Barta bounds for the 5gφ level of NLi⁹⁺ at R = 1

An electron in ℝ³ has H = −½Δ − 7/r_A − 3/r_B in atomic units, with A and B fixed 1 apart. With ξ = r_A+r_B and η = r_B−r_A, 5gφ is ρ³e^(3iφ)f(ξ)g(η), in cylindrical ρ and φ, where f has no node and g has one node. We enclose its energy E without any integral.

Bounds are rounded outwards (lower ones down, upper ones up). Gaps come from the printed bounds.

For E = −2p², 2r_Ar_B(H−E) acts on fg as the sum of
X = −(ξ²−1)∂² − 8ξ∂ + p²(ξ²−1) − 10ξ and Y = −(1−η²)∂² + 8η∂ + p²(1−η²) − 4η.
X's lowest eigenvalue α and Y's second β grow with p and cancel at 5gφ, so α + β ≥ 0 at some p proves E ≥ −2p². Barta's inequality, applied between the nodes, keeps them within the ranges of Xf/f and Yg/g for trial functions with the right numbers of nodes. These ratios have poles unless Xf and Yg vanish at the nodes.

From below, take p = 1, t = (ξ−1)/(ξ+1) in [0,1), and f = (ξ+1)^(1) e^(−ξ)h(t). Then Xf/f has the term (2×5 − 10)ξ = 0, and the rest is −6 − 4t − [t(1−t)²h″ + (4 − 4t − 4t²)h′]/h. Put h = exp(∫v dt) with v = 0.44. That makes the rest
−7.76 − 2.4336t + 2.1472t² − 0.1936t³,
whose turning and end values are −7.7600 at t = 0, −8.4896 at 0.62 and −8.2400 at 1. So α ≥ −8.490.
Put g = (η−0.1)exp(∫v dη) with v = ℓ + (η−0.1)(0.08 − 0.01η), where ℓ ≈ 0.4040 has the least degree that makes Yg vanish at 0.1. Then Yg/g = 1 − 4η − η² − (1−η²)(0.2378 + 0.0442η − 0.0014η² − 0.0016η³ + 0.0001η⁴) + 8η(0.3960 + 0.081η − 0.01η²) − (−7.9208 − 0.8281η − 0.16η² + 0.02η³), the last bracket coming from differentiating the factor (η−0.1). That is
8.6830 − 0.0478η + 0.0472η² − 0.0542η³ − 0.0015η⁴ − 0.0016η⁵ + 0.0001η⁶,
which runs from 8.8324 at η = −1 to 8.6252 at 1. So β ≥ 8.625, α + β ≥ 0.135, and E ≥ −2(1)² ≥ −2.000. Here and below, coefficients are shown rounded, but each step and value uses the exact ones.

From above, take p = 0.98, and f = (ξ+1)^(1.1) e^(−0.98ξ)h(t). Then Xf/f has the term (1.96×5.1 − 10)ξ ≤ −0.004, and the rest is −6.556 − 4.51t − [t(1−t)²h″ + (4 − 3.72t − 4.2t²)h′]/h. Put h = exp(∫v dt) with v = 0.57. That makes the rest
−8.836 − 2.715t + 3.044t² − 0.325t³,
whose turning and end values are −8.836 at t = 0, −9.474 at 0.48 and −8.832 at 1. Adding the ξ term's −0.004, α ≤ −8.83.
Put g = (η−0.1)exp(∫v dη) with v = ℓ + (η−0.1)(0.07), where ℓ ≈ 0.404 has the least degree that makes Yg vanish at 0.1. Then Yg/g = 0.960 − 4η − 0.960η² − (1−η²)(0.228 + 0.056η + 0.005η²) + 8η(0.397 + 0.07η) − (−7.941 − 0.808η − 0.14η²)
= 8.674 − 0.071η − 0.038η² + 0.056η³ + 0.005η⁴,
whose turning and end values are 8.656 at η = −1, 8.693 at −0.47, 8.623 at 0.86 and 8.625 at 1. So β ≤ 8.70, α + β ≤ −0.13, and E ≤ −2(0.98)² ≤ −1.920.

At p = 1, α's floor −8.490 becomes −10.00 without the coefficient 0.44. At p = 1, β's floor 8.625 becomes 6.55 with the node 0.1 at 0.05, 6.87 with the node 0.1 at 0.15, 8.04 without the coefficient 0.08 and 8.656 without the coefficient −0.01. A floor can rise here because the certificate's numbers were rounded. Without (ξ+1)^(1), Xf/f would fall like −2ξ and give no bound.

Tuning p, the nodes and the polynomials in the two exponents, of the listed degrees in t and η, gives these bounds on E. It starts from a fit to the finite-difference results below. The slack is how far the floors lie under α and β at the true p.
degrees | lower | upper | gap/(−E) | slack under α, β | time
0, 1 | −2.16 | −1.65 | 26% | 2, 0.6 | 40 ms
0, 2 | −2.11 | −1.66 | 23% | 2, 0.01 | 60 ms
1, 3 | −1.983 | −1.937 | 2.3% | 0.02, 5×10⁻⁵ | 60 ms
1, 4 | −1.983 | −1.937 | 2.3% | 0.02, 2×10⁻⁵ | 60 ms
2, 5 | −1.98165 | −1.98085 | 0.040% | 0.003, <10⁻⁶ | 60 ms
3, 7 | −1.981414 | −1.981321 | 0.0047% | 8×10⁻⁵, <10⁻⁶ | 90 ms
4, 9 | −1.9814084 | −1.9814047 | 0.00019% | 2×10⁻⁵, <10⁻⁶ | 0.1 s

Finite differences, uncertified, give E ≈ −1.98141 and α = −β ≈ −8.686, with g vanishing at η ≈ 0.101.